Two electrons in a plane and a fixed charge of −0.5 in a trap: a moment bootstrap for the energy, and which identities to add

Electrons 1 and 2 move in the xy plane around a fixed centre of charge −0.5. Their distances from it are a and b, and from each other u, and ∇ acts on the coordinates of both. A harmonic trap of frequency 2 pulls both towards the centre. E is the ground-state energy. In atomic units
  H = −∇²/2 + V, with V = 1/(2a) + 1/(2b) + 1/u + 2a² + 2b².
A large variational calculation gives E ≈ 7.47798 (computed). The task is to prove a lower bound without a basis set.

The configurations are |a − b| ≤ u ≤ a + b. The cosines of the triangle's angles at 1, 2 and the centre are c₁ = (a² + u² − b²)/(2au), c₂ = (b² + u² − a²)/(2bu) and c = (a² + b² − u²)/(2ab). The lowest state is unique and has no nodes, so it is a function of a, b and u that is symmetric in a and b. With Δ = ∇²,
  |∇a|² = 1, |∇b|² = 1, |∇u|² = 2, ∇a·∇b = 0, ∇a·∇u = c₁, ∇b·∇u = c₂, Δa = 1/a, Δb = 1/b, Δu = 2/u.

Let ψ be the lowest state, ⟨X⟩ the mean of X with weight |ψ|², and g = ∇ ln ψ. For any function f, ⟨f(H − E)⟩ = 0, which after integrating by parts reads
  ⟨f|g|²/2 + f(V − E) − Δf/4⟩ = 0.
For any vector field Y, integrating by parts gives
  ⟨Y·g + div Y/2⟩ = 0,
where div(h∇v) = ∇h·∇v + hΔv. Here Y and ∇f must stay bounded near the charges, have no jumps, and grow at most like a power, so that no boundary term is left. The bootstrap keeps a few of these identities, forgets that they come from a wave function, and allows any probability distribution of the configuration and of g that satisfies them. The bound is the lowest energy of any allowed distribution. An identity that this distribution already satisfies can't improve it alone. One that it violates may not either, if other distributions tie with it. To prove a bound, add the identities with multipliers, so that f and Y become sums, and κ multiplies the virial theorem, ⟨|g|²/2 − V′/2⟩ = 0, where V′ is the derivative of V with respect to a dilation, which multiplies each term by its degree in length. Completing the square in g gives
  ⟨f(V − E) − κV′/2 − Δf/4 + div Y/2 − |Y|²/(2(f + κ))⟩ ≤ 0, provided that f ≥ 0 and f + κ ≥ 0.
So if the function in these brackets is nowhere negative with E₀ in place of E, then (E − E₀)⟨f⟩ ≥ 0, and E ≥ E₀. “Proved” means that this was verified rigorously for all configurations by Bernstein subdivision. Proved bounds are rounded down, and the gaps and their percentages come from the bounds and E as printed. Limits are for ε → 0⁺, and a vanishing probability can still add to a mean that is large there. The distributions are rounded, so they meet even the kept identities only to within about 3% of their terms.

Each round scans a list of 25 simple identities for single additions, taking each f with its matching Y. It also looks for groups, by adding all the identities up to some degree and, if they gain, dropping the least useful in turn. It sets aside additions that gain too little, are numerically doubtful, or would bring more than 8 new identities or 20 in all. Of the rest it keeps the one with the largest estimate of ln(old gap/new gap)/(n + 1), even if another has a better bound. Here n is the number of identities added, and the gap is to the computed E. Any other additions shown are picked afterwards, and only if their bounds are worse and don't nearly tie. The tests on the distributions also come afterwards, and play no part in the choice.

Start with (1) and (2):
  (1) f = 1: ⟨|g|²⟩/2 + ⟨1/a⟩/2 + ⟨1/b⟩/2 + ⟨1/u⟩ + 2⟨a²⟩ + 2⟨b²⟩ − E = 0.
  (2) Y = ∇a + ∇b: ⟨∇a·g⟩ + ⟨∇b·g⟩ + ⟨1/a⟩/2 + ⟨1/b⟩/2 = 0.
With f = 1 and Y = 0.8∇a + 0.8∇b, E ≥ 4.5 is proved, which leaves a gap of 3.0 to the computed E.
The allowed distribution with the lowest energy is about this one (computed), which no wave function has:
  probability 1 at a = 0.65, b = 0.65, u = 1.3 (in line on opposite sides of the centre), with g = −0.8∇a − 0.8∇b

Round 1. Some of the candidate identities, tested on this distribution with E = 4.5:
  (3) Y = u∇a + u∇b: ⟨u∇a·g⟩ + ⟨u∇b·g⟩ + ⟨c₁ + c₂⟩/2 + ⟨u/a⟩/2 + ⟨u/b⟩/2 = 0.
    Here the left side is −1.04 − 1.04 + 1.00 + 1.00 + 1.00 ≈ 0.92.
  (4) The virial theorem, from ⟨[H, G]⟩ = 0 for the generator G of dilations: ⟨|g|²⟩/2 + ⟨1/a⟩/4 + ⟨1/b⟩/4 + ⟨1/u⟩/2 − 2⟨a²⟩ − 2⟨b²⟩ = 0.
    Here the left side is 0.640 + 0.385 + 0.385 + 0.385 − 0.845 − 0.845 ≈ 0.105.
  (5) Y = a∇a + b∇b: ⟨a∇a·g⟩ + ⟨b∇b·g⟩ + 2 = 0.
    Here the left side is −0.52 − 0.52 + 2.00 ≈ 0.96.
  (6) Y = ∇u: ⟨∇u·g⟩ + ⟨1/u⟩ = 0.
    Here the left side is −1.60 + 0.77 ≈ −0.83.
Adding identities to those kept so far would give (computed):
  (3): E ≥ 5.51
  (4): no gain (meaning under about 1% of what is left to gain)
  (5): E ≥ 6.59
  (6): E ≥ 4.83
Keep (5). With f = 1 and Y = (2a − 0.6)∇a + (2b − 0.6)∇b, E ≥ 6.57 is proved, which leaves a gap of 0.91.

Round 2. Some of the candidate identities:
  (7) f = a + b: ⟨(a + b)|g|²⟩/2 − ⟨1/a⟩/4 − ⟨1/b⟩/4 + 1 + ⟨a/b⟩/2 + ⟨a/u⟩ + ⟨b/a⟩/2 + ⟨b/u⟩ + 2⟨a³⟩ + 2⟨a²b⟩ + 2⟨ab²⟩ + 2⟨b³⟩ − E⟨a + b⟩ = 0.
  (8) Y = u∇u: ⟨u∇u·g⟩ + 2 = 0.
Adding identities to those kept so far would give (computed):
  (6) and (7): E ≥ 7.17
  (8): no gain
  (4): no gain
  (3): no gain
Keep (6) and (7). Leaving one of them out would give, for example (computed):
  (6) alone: E ≥ 6.83
  (7) alone: E ≥ 6.81
With f = 1 + 0.1a + 0.1b and Y = (2.8a − 0.75)∇a + (2.8b − 0.75)∇b − 0.47∇u, E ≥ 7.15 is proved, which leaves a gap of 0.33.
The allowed distribution with the lowest energy is about this one (computed), which no wave function has:
  probability 0.68 at a = 1.304, b = 0.48, u = 1.194 (66° apart as seen from the centre), with g = −2.46∇a − 0.5∇b + 0.4∇u
  probability 0.32 at a = 0.415, b = 0.415, u = 0.83 (in line on opposite sides of the centre), with g = −0.38∇a − 0.38∇b + 0.434∇u

Round 3. Some of the candidate identities, tested on this distribution with E = 7.15:
  (9) Y = a∇u + b∇u: ⟨(a + b)∇u·g⟩ + ⟨c₁ + c₂⟩/2 + ⟨a/u⟩ + ⟨b/u⟩ = 0.
    Here the left side is −1.75 + 0.62 + 0.90 + 0.43 ≈ 0.20.
  (4) as above.
    Here the left side is 1.64 + 0.32 + 0.55 + 0.48 − 2.42 − 0.42 ≈ 0.15.
  (10) Y = au∇u + bu∇u: ⟨(au + bu)∇u·g⟩ + 2⟨a⟩ + 2⟨b⟩ + ⟨u(c₁ + c₂)⟩/2 = 0.
    Here the left side is −2.10 + 2.04 + 0.92 + 0.63 ≈ 1.49.
Adding identities to those kept so far would give (computed):
  (9): E ≥ 7.20
  (4): no gain
  (10): E ≥ 7.25
Keep (10). With f = 1 + 0.2a + 0.2b and Y = (3.07a − 0.77)∇a + (3.07b − 0.77)∇b + (−0.66 + 0.1au + 0.1bu)∇u, E ≥ 7.25 is proved, which leaves a gap of 0.23.
The allowed distribution with the lowest energy is about this one (computed), which no wave function has:
  probability 0.5 at a = 0.78, b = 0.73, u = 0.87 (70° apart as seen from the centre), with g = −1.25∇a − 1.13∇b + 0.406∇u
  probability 0.31 at a = 1.555, b = 0.455, u = 2.01 (in line on opposite sides of the centre), with g = −2.86∇a − 0.45∇b + 0.18∇u
  probability 0.19 at a = 0.31, b = 0.31, u = 0.62 (in line on opposite sides of the centre), with g = −0.16∇a − 0.16∇b + 0.553∇u

Round 4. Some of the candidate identities, tested on this distribution with E = 7.25:
  (11) Y = u²∇a + u²∇b: ⟨u²∇a·g⟩ + ⟨u²∇b·g⟩ + ⟨u²/a⟩/2 + ⟨u²/b⟩/2 + ⟨u(c₁ + c₂)⟩ = 0.
    Here the left side is −3.71 − 0.65 + 0.76 + 1.75 + 1.98 ≈ 0.13.
  (12) Y = a∇b + b∇a: ⟨b∇a·g⟩ + ⟨a∇b·g⟩ + ⟨a/b⟩/2 + ⟨b/a⟩/2 = 0.
    Here the left side is −0.720 − 0.463 + 0.892 + 0.374 ≈ 0.083.
  (13) f = a² + b²: ⟨(a² + b²)|g|²⟩/2 − 2 + ⟨a²/b⟩/2 + ⟨a²/u⟩ + ⟨a⟩/2 + ⟨b²/a⟩/2 + ⟨b²/u⟩ + ⟨b⟩/2 + 2⟨a⁴⟩ + 4⟨a²b²⟩ + 2⟨b⁴⟩ − E⟨a² + b²⟩ = 0.
    Here the left side is 3.5 − 2.0 + 1.1 + 0.8 + 0.5 + 0.2 + 0.4 + 0.3 + 4.0 + 1.3 + 0.3 − 10.3 ≈ 0.1.
  (14) Y = a²∇b + b²∇a: ⟨b²∇a·g⟩ + ⟨a²∇b·g⟩ + ⟨a²/b⟩/2 + ⟨b²/a⟩/2 = 0.
    Here the left side is −0.43 − 0.47 + 1.06 + 0.22 ≈ 0.38.
  (15) Y = a²∇a + b²∇b: ⟨a²∇a·g⟩ + ⟨b²∇b·g⟩ + 3⟨a⟩/2 + 3⟨b⟩/2 = 0.
    Here the left side is −2.31 − 0.25 + 1.40 + 0.85 ≈ −0.31.
  (3) as above.
    Here the left side is −2.06 − 0.52 + 0.79 + 0.67 + 1.17 ≈ 0.05.
  (16) f = u: ⟨u|g|²⟩/2 − ⟨1/u⟩/2 + 1 + ⟨u/a⟩/2 + ⟨u/b⟩/2 + 2⟨a²u⟩ + 2⟨b²u⟩ − E⟨u⟩ = 0.
    Here the left side is 2.73 − 0.52 + 1.00 + 0.67 + 1.17 + 3.57 + 0.74 − 8.53 ≈ 0.83.
  (4) as above.
    Here the left side is 1.67 + 0.36 + 0.49 + 0.52 − 2.14 − 0.70 ≈ 0.20.
Adding identities to those kept so far would give (computed):
  (11): no gain
  (13), (14) and (15): E ≥ 7.269
  (3): no gain
  (4): E ≥ 7.256
  (12) and (16): E ≥ 7.309
Keep (12) and (16). Leaving one of them out would give, for example (computed):
  (12) alone: no gain
  (16) alone: E ≥ 7.284
With f = 1 + 0.09a + 0.09b + 0.2u and Y = (−0.676 + 3.12a − 0.13b)∇a + (−0.676 − 0.13a + 3.12b)∇b + (−0.8 + 0.18au + 0.18bu)∇u, E ≥ 7.305 is proved, which leaves a gap of 0.17.
The allowed distribution with the lowest energy is about this one (computed), which no wave function has:
  probability 0.421 at a = 1.338, b = 0.415, u = 1.11 (49° apart as seen from the centre), with g = −2.5∇a − 0.32∇b + 0.33∇u
  probability 0.32 at a = 0.39, b = 0.39, u = 0.69 (124° apart as seen from the centre), with g = −0.406∇a − 0.406∇b + 0.582∇u
  probability 0.18 at a = 1.055, b = 1.055, u = 2.11 (in line on opposite sides of the centre), with g = −1.54∇a − 1.54∇b − 0.00085∇u
  probability 0.079 at a = 0.76, b = 0.76, u = 0.53 (41° apart as seen from the centre), with g = −1.28∇a − 1.28∇b + 0.527∇u

Round 5. Some of the candidate identities, tested on this distribution with E = 7.305:
  (3) as above.
    Here the left side is −1.63 − 0.82 + 0.60 + 0.67 + 1.05 ≈ −0.13.
  (9) as above.
    Here the left side is −2.22 + 0.60 + 0.89 + 0.54 ≈ −0.19.
  (17) Y = u²∇u: ⟨u²∇u·g⟩ + 3⟨u⟩ = 0.
    Here the left side is −3.23 + 3.33 ≈ 0.10.
  (18) Y = au∇a + bu∇b: ⟨au∇a·g⟩ + ⟨bu∇b·g⟩ + 2⟨u⟩ + ⟨ac₁⟩/2 + ⟨bc₂⟩/2 = 0.
    Here the left side is −2.01 − 0.73 + 2.22 + 0.43 + 0.12 ≈ 0.03.
  (15) as above.
    Here the left side is −2.00 − 0.39 + 1.41 + 0.82 ≈ −0.16.
  (19) f = ab: ⟨ab|g|²⟩/2 − ⟨a/b⟩/4 − ⟨b/a⟩/4 + ⟨a⟩/2 + ⟨ab/u⟩ + ⟨b⟩/2 + 2⟨a³b⟩ + 2⟨ab³⟩ − E⟨ab⟩ = 0.
    Here the left side is 1.14 − 0.48 − 0.18 + 0.47 + 0.46 + 0.27 + 1.35 + 0.59 − 3.86 ≈ −0.24.
  (20) Y = ab∇a + ab∇b: ⟨ab∇a·g⟩ + ⟨ab∇b·g⟩ + ⟨a⟩ + ⟨b⟩ = 0.
    Here the left side is −0.864 − 0.461 + 0.938 + 0.549 ≈ 0.162.
  (4) as above.
    Here the left side is 1.64 + 0.35 + 0.53 + 0.54 − 2.10 − 0.73 ≈ 0.23.
  (8) as above.
    Here the left side is −1.82 + 2.00 ≈ 0.18.
  (21) Y = ab∇u: ⟨ab∇u·g⟩ + ⟨ab/u⟩ + ⟨ac₂⟩/2 + ⟨bc₁⟩/2 = 0.
    Here the left side is −0.963 + 0.462 + 0.043 + 0.244 ≈ −0.214.
Adding identities to those kept so far would give (computed):
  (3): no gain
  (4): E ≥ 7.315
  (8): E ≥ 7.313
  (4), (9), (15), (17), (18), (19), (20) and (21): E ≥ 7.395
Keep (4), (9), (15), (17), (18), (19), (20) and (21). Leaving one of them out would give, for example (computed):
  (4), (9), (15), (17), (18), (19) and (20) alone: E ≥ 7.392
  (9), (15), (17), (18), (19), (20) and (21) alone: E ≥ 7.357
With f = 1 + 1.11a + 1.11b + 1.4u + 0.5ab, Y = (−0.78 + 3.1a − 1.75b + 2.3a² + 4ab + 2.4au)∇a + (−0.78 − 1.75a + 3.1b + 4ab + 2.3b² + 2.4bu)∇b + (−0.62 − 1.25a − 1.25b + 0.4ab + 0.51au + 0.51bu − 0.2u²)∇u and κ = 0.7, E ≥ 7.392 is proved, which leaves a gap of 0.086.
One more round was tried, but did not end in a better proved bound.

With 16 identities, the gap is 2.9% of the first one.